The equation of state of the t–J model on a two-dimensional net with 12-rings and three sites per cell

Spin-½ electrons move on an infinite two-dimensional lattice with sites A, B and C in each cell, and the operators c are projected so that no site is doubly occupied. Each cell's bonds, with the far end's cell offset in brackets, are of two types:
  α: A–B, A–C
  β: B–B(0,1), C–C(1,1)
Coordination numbers are 2 for A, and 3 for B and C.

  H = Σ_bonds [−t T_ij + J(S_i·S_j − (1/4) n_i n_j)],

with T_ij = Σ_σ (c†_iσ c_jσ + h.c.), n_i = n_i↑ + n_i↓ and S_i the spin at i. Here t = 1 and J = 2. Let e(n) be the ground-state energy per site at n electrons per site. What do bounds on it prove about the chemical potential, the charge gap at n = 2/3 and phase separation?

Bounds are rounded outwards (lower ones down, upper ones up), the lines' intercepts down and trial values Φ up. Percentages come from the printed numbers.

Lower bounds come from Anderson's argument. In a symmetry-averaged state equivalent terms have equal means, so one cell of H − μ Σ n_i has the same mean as any cluster operator h with the same total coefficient for each type of term. That mean is at least the lowest level of h over all particle numbers. The equivalent sites are B ~ C. The coefficients are optimized on the sites B00 A01 B01 C01 B02, and then on A00 B00 C00 A01 B01 C01 A11 C11 A12 C12, there with T_ij and S_i·S_j allowed on further pairs, in 6 s a point. Sites are named by position, so B10 is site B of cell (1,0). Upper bounds are from mean-field states or strips in matrix-product states of bond dimension up to 64. The gap between the two is given relative to the energy that the upper bound gains over uncorrelated sites, filled at random.

At n = 2/3, with sites numbered from 1 as listed, the coefficients on five sites, at μ = −1.13, round to
  h = −1.51 T_23 − 0.49 T_24 − 2(T_13 + T_35)/2 + 2.84 S_2·S_3 + 1.16 S_2·S_4 + 4(S_1·S_3 + S_3·S_5)/2 − 0.78 n_2 n_3 − 0.22 n_2 n_4 − (n_1 n_3 + n_3 n_5)/2 + 1.13 n_2 + 0.31(n_1 + n_5)/2 + 1.67 n_3 + 0.28 n_4.
With 0, 1, 2, … electrons the lowest levels are about 0.00, −1.08, −2.094, −2.100, −2.101, −2.05. The proved minimum gives e ≥ [−2.1006 − 1.13 × 2]/3 ≥ −1.454.

The table's other lower bounds, including all those on 10 sites, come from separate certificates that are not shown. Unless stated otherwise, what follows uses the better lower bound in each row. Each certificate holds at every density, as a line of slope μ below e(n).
n | lower bound, 5 sites | lower bound, 10 sites | upper bound | uncorrelated sites | gap | the better bound's line
1/6 | −0.456 | −0.455 | −0.386 | −0.019 | 19% | −0.002 − 2.721n
1/3 | −0.908 | −0.872 | −0.698 | −0.074 | 28% | −0.068 − 2.414n
1/2 | −1.249 | −1.265 | −0.972 | −0.167 | 34% | −0.46 − 1.579n
2/3 | −1.454 | −1.600 | −1.230 | −0.296 | 24% | −0.699 − 1.133n
5/6 | −1.632 | −1.777 | −1.431 | −0.463 | 21% | −0.763 − 1.043n
Exactly, e(0) = 0.

Since e is convex, its slopes on either side of n lie between those of any chords to a lower and a higher density. The best chords give:
  n = 1/6: μ ≥ (−0.455 − 0)/(1/6) ≥ −2.73 and μ ≤ (−0.972 + 0.455)/(1/3) ≤ −1.55
  n = 1/3: μ ≥ (−0.872 − 0)/(1/3) ≥ −2.62 and μ ≤ (−1.431 + 0.872)/0.5 ≤ −1.11
  n = 1/2: μ ≥ (−1.249 − 0)/0.5 ≥ −2.50 and μ ≤ (−1.431 + 1.249)/(1/3) ≤ −0.54
  n = 2/3: μ ≥ (−1.454 + 0.386)/0.5 ≥ −2.14 and μ ≤ (−1.431 + 1.454)/(1/6) ≤ 0.14
  n = 5/6: μ ≥ (−1.632 + 0.698)/0.5 ≥ −1.87
The charge gap at n = 2/3, the jump of the slope, is at most 0.14 + 2.14 = 2.28. Chords cannot show that it is positive.

If two densities coexist, e is linear between them. That rules out this pair, and any that enclose it:
  0 and 2/3: mixed with weights 3/4 and 1/4, they have energy at least −0.364, but e(1/6) ≤ −0.386.

At a given μ the density minimizes e − μn. A line a + sn and a trial value Φ of e − μn then require a + (s − μ)n ≤ Φ.
  At μ = −2.4 the state with n = 0 reaches 0.000, so n ≤ (0.000 + 0.699)/(−1.133 + 2.4) ≤ 0.56.
  At μ = −2 the state with n = 1/6 reaches −0.052, so n ≥ (−0.052 + 0.002)/(−2.721 + 2) ≥ 0.06 and n ≤ (−0.052 + 0.763)/(−1.043 + 2) ≤ 0.75.
  At μ = −1.7 the state with n = 1/3 reaches −0.131, so n ≥ (−0.131 + 0.002)/(−2.721 + 1.7) ≥ 0.12 and n ≤ (−0.131 + 0.763)/(−1.043 + 1.7) ≤ 0.97.
  At μ = −1.4 the state with n = 2/3 reaches −0.296, so n ≥ (−0.296 + 0.068)/(−2.414 + 1.4) ≥ 0.22.